Self-gravitating matter in 3D: 8 spin-polarized fermions

In the 3D continuum, with ħ = G = m = 1, 8 spin-polarized fermions have H = Σ pᵢ²/2 − Σ 1/rᵢⱼ, with 28 pairs. Bound the lowest energy E at zero total momentum.

Final and intermediate bounds are rounded outwards (lower ones down, upper ones up). Gaps come from the printed bounds.

1. Pairs. Since Σ pᵢ² = Σ (pᵢ − pⱼ)²/8, H is 1/4 of a sum over pairs of −∇² − 4/r, whose lowest even and odd levels are −4 and −1. Ignoring the Pauli principle, E ≥ −7·4 = −28.
But all pairs are odd in space, and E ≥ −(1/4)(28) = −7.

2. Each particle as a nucleus. Following Lévy-Leblond, H = Σᵢ Σⱼ (pⱼ²/14 − 1/(2rᵢⱼ)) over j ≠ i. For each i the other 7 are independent fermions with levels −7/(8n²), where n = 1, 2, 3, … has 1, 4, 9, … orbitals.
For eight choices of i they fill the shells as 1, 4, 2, and Σ 1/n² = 1 + 4/4 + 2/9 = 20/9.
So E ≥ −(7/8)·(8·(20/9)) = −140/9 ≥ −15.56.

3. A determinant. Fill the unit oscillator's orbitals, labelled by Cartesian quanta: (0,0,0) (1,0,0) (0,1,0) (0,0,1) (2,0,0) (1,1,0) (0,2,0) (0,0,2) for all spins parallel. The pair distribution follows from the form factors ⟨a|e^(ik·r)|b⟩, quoted without e^(−x/2), where x = k²/2. Each mode contributes the Laguerre polynomial Lₙ(y) on the diagonal, and the squared modulus (m!/n!)y^(n−m)[Lₘ^(n−m)(y)]² between m < n quanta, with y half the square of that component of k.
Averaged over directions, the square of the diagonal form factors' sum is 64 − 176x/3 + 19.4x² − 19x³/7 + 179x⁴/1260.
Exchange removes the sum of all squared moduli, 8 + 3x² − 7x³/15 + 179x⁴/1260.
Halving the rest, Σ⟨e^(ik·rᵢⱼ)⟩ = (28 − 88x/3 + 8.2x² − 118x³/105)e^(−x). By Fourier transformation, xʲe^(−x) adds to ⟨rˢ⟩ the Gaussian's value times (−s/2)(1 − s/2)…(j − 1 − s/2).
In Σ⟨1/rᵢⱼ⟩ the powers of x count as 1, 1/2, 3/4, 15/8 times √(2/π), which gives (28 − 44/3 + 6.15 − 59/28)·√(2/π) ≥ 13.864.
No particle can lose a quantum, so the centre of mass is in its ground state, and the relative motion has the oscillator energy 11 + 21/2 = 43/2, half of it kinetic.
The best dilation gives E ≤ −13.864²/43 ≤ −4.47. Jensen's inequality with Σ⟨rᵢⱼ²⟩ = 172 would have given only −28³/(172·43) ≤ −2.96.

Result: −7 ≤ E ≤ −4.47. Relative to the trial state's total binding, 4.47, the gaps are 526% (pairs), 56.6% (even and odd pairs) and 248% (Lévy-Leblond). As bosons in one Gaussian, the 8 would reach −(28·√(2/π))²/21 ≤ −23.76, so the Pauli principle costs at least 16.76.

Second case. With ħ = G = m = 1, 8 fermions (7 up, 1 down) have H = Σ pᵢ²/2 − Σ 1/rᵢⱼ, with 28 pairs.

1. Pairs. Since Σ pᵢ² = Σ (pᵢ − pⱼ)²/8, H is 1/4 of a sum over pairs of −∇² − 4/r, whose lowest even and odd levels are −4 and −1. Ignoring the Pauli principle, E ≥ −7·4 = −28.
The swaps of internal states sum to at least the total content (column − row) of the Young diagram with rows 7, 1, which is 21 − 1 = 20. So on average at least 24 pairs are odd in space, and E ≥ −(1/4)(4·4 + 24) = −10.

2. Each particle as a nucleus. Following Lévy-Leblond, H = Σᵢ Σⱼ (pⱼ²/14 − 1/(2rᵢⱼ)) over j ≠ i. For each i the other 7 are independent fermions with levels −7/(8n²), where n = 1, 2, 3, … has 1, 4, 9, … orbitals.
For seven choices of i they fill the shells as 2, 4, 1, and Σ 1/n² = 2 + 4/4 + 1/9 = 28/9.
For one choice of i they fill the shells as 1, 4, 2, and Σ 1/n² = 1 + 4/4 + 2/9 = 20/9.
So E ≥ −(7/8)·(7·(28/9) + 20/9) = −21.

3. A determinant. Fill the unit oscillator's orbitals, labelled by Cartesian quanta: (0,0,0) (1,0,0) (0,1,0) (0,0,1) (2,0,0) (0,2,0) (0,0,2) for spin up; (0,0,0) for spin down.
Averaged over directions, the square of the diagonal form factors' sum is 64 − 48x + 13.8x² − 1.8x³ + 41x⁴/420.
Exchange removes the sum of all squared moduli, 7 + 2.2x² − 9x³/35 + 41x⁴/420 (spin up) and 1 (spin down).
Halving the rest, Σ⟨e^(ik·rᵢⱼ)⟩ = (28 − 24x + 5.8x² − 27x³/35)e^(−x).
In Σ⟨1/rᵢⱼ⟩ the powers of x count as 1, 1/2, 3/4, 15/8 times √(2/π), which gives (28 − 12 + 4.35 − 81/56)·√(2/π) ≥ 15.082.
No particle can lose a quantum, so the centre of mass is in its ground state, and the relative motion has the oscillator energy 9 + 21/2 = 39/2, half of it kinetic.
The best dilation gives E ≤ −15.082²/39 ≤ −5.83. Jensen's inequality with Σ⟨rᵢⱼ²⟩ = 156 would have given only −28³/(156·39) ≤ −3.60.

Result: −10 ≤ E ≤ −5.83. Relative to the trial state's total binding, 5.83, the gaps are 380% (pairs), 71.5% (even and odd pairs) and 260% (Lévy-Leblond). As bosons in one Gaussian, the 8 would reach −(28·√(2/π))²/21 ≤ −23.76, so the Pauli principle costs at least 13.76.

Third case. With ħ = G = m = 1, 8 fermions (6 up, 2 down) have H = Σ pᵢ²/2 − Σ 1/rᵢⱼ, with 28 pairs.

1. Pairs. Since Σ pᵢ² = Σ (pᵢ − pⱼ)²/8, H is 1/4 of a sum over pairs of −∇² − 4/r, whose lowest even and odd levels are −4 and −1. Ignoring the Pauli principle, E ≥ −7·4 = −28.
The swaps of internal states sum to at least the total content (column − row) of the Young diagram with rows 6, 2, which is 15 − 1 = 14. So on average at least 21 pairs are odd in space, and E ≥ −(1/4)(7·4 + 21) = −12.25.

2. Each particle as a nucleus. Following Lévy-Leblond, H = Σᵢ Σⱼ (pⱼ²/14 − 1/(2rᵢⱼ)) over j ≠ i. For each i the other 7 are independent fermions with levels −7/(8n²), where n = 1, 2, 3, … has 1, 4, 9, … orbitals.
For six choices of i they fill the shells as 2, 5, and Σ 1/n² = 2 + 5/4 = 13/4.
For two choices of i they fill the shells as 2, 4, 1, and Σ 1/n² = 2 + 4/4 + 1/9 = 28/9.
So E ≥ −(7/8)·(6·(13/4) + 2·(28/9)) = −3241/144 ≥ −22.51.

3. A determinant. Fill the unit oscillator's orbitals, labelled by Cartesian quanta: (0,0,0) (1,0,0) (0,1,0) (0,0,1) (2,0,0) (0,2,0) for spin up; (0,0,0) (1,0,0) for spin down.
Averaged over directions, the square of the diagonal form factors' sum is 64 − 128x/3 + 164x²/15 − 44x³/35 + 19x⁴/315.
Exchange removes the sum of all squared moduli, 6 + 1.8x² − 6x³/35 + 19x⁴/315 (spin up) and 2 + x²/5 (spin down).
Halving the rest, Σ⟨e^(ik·rᵢⱼ)⟩ = (28 − 64x/3 + 67x²/15 − 19x³/35)e^(−x).
In Σ⟨1/rᵢⱼ⟩ the powers of x count as 1, 1/2, 3/4, 15/8 times √(2/π), which gives (28 − 32/3 + 3.35 − 57/56)·√(2/π) ≥ 15.690.
No particle can lose a quantum, so the centre of mass is in its ground state, and the relative motion has the oscillator energy 8 + 21/2 = 37/2, half of it kinetic.
The best dilation gives E ≤ −15.690²/37 ≤ −6.65. Jensen's inequality with Σ⟨rᵢⱼ²⟩ = 148 would have given only −28³/(148·37) ≤ −4.00.

Result: −12.25 ≤ E ≤ −6.65. Relative to the trial state's total binding, 6.65, the gaps are 321% (pairs), 84.2% (even and odd pairs) and 238% (Lévy-Leblond). As bosons in one Gaussian, the 8 would reach −(28·√(2/π))²/21 ≤ −23.76, so the Pauli principle costs at least 11.51.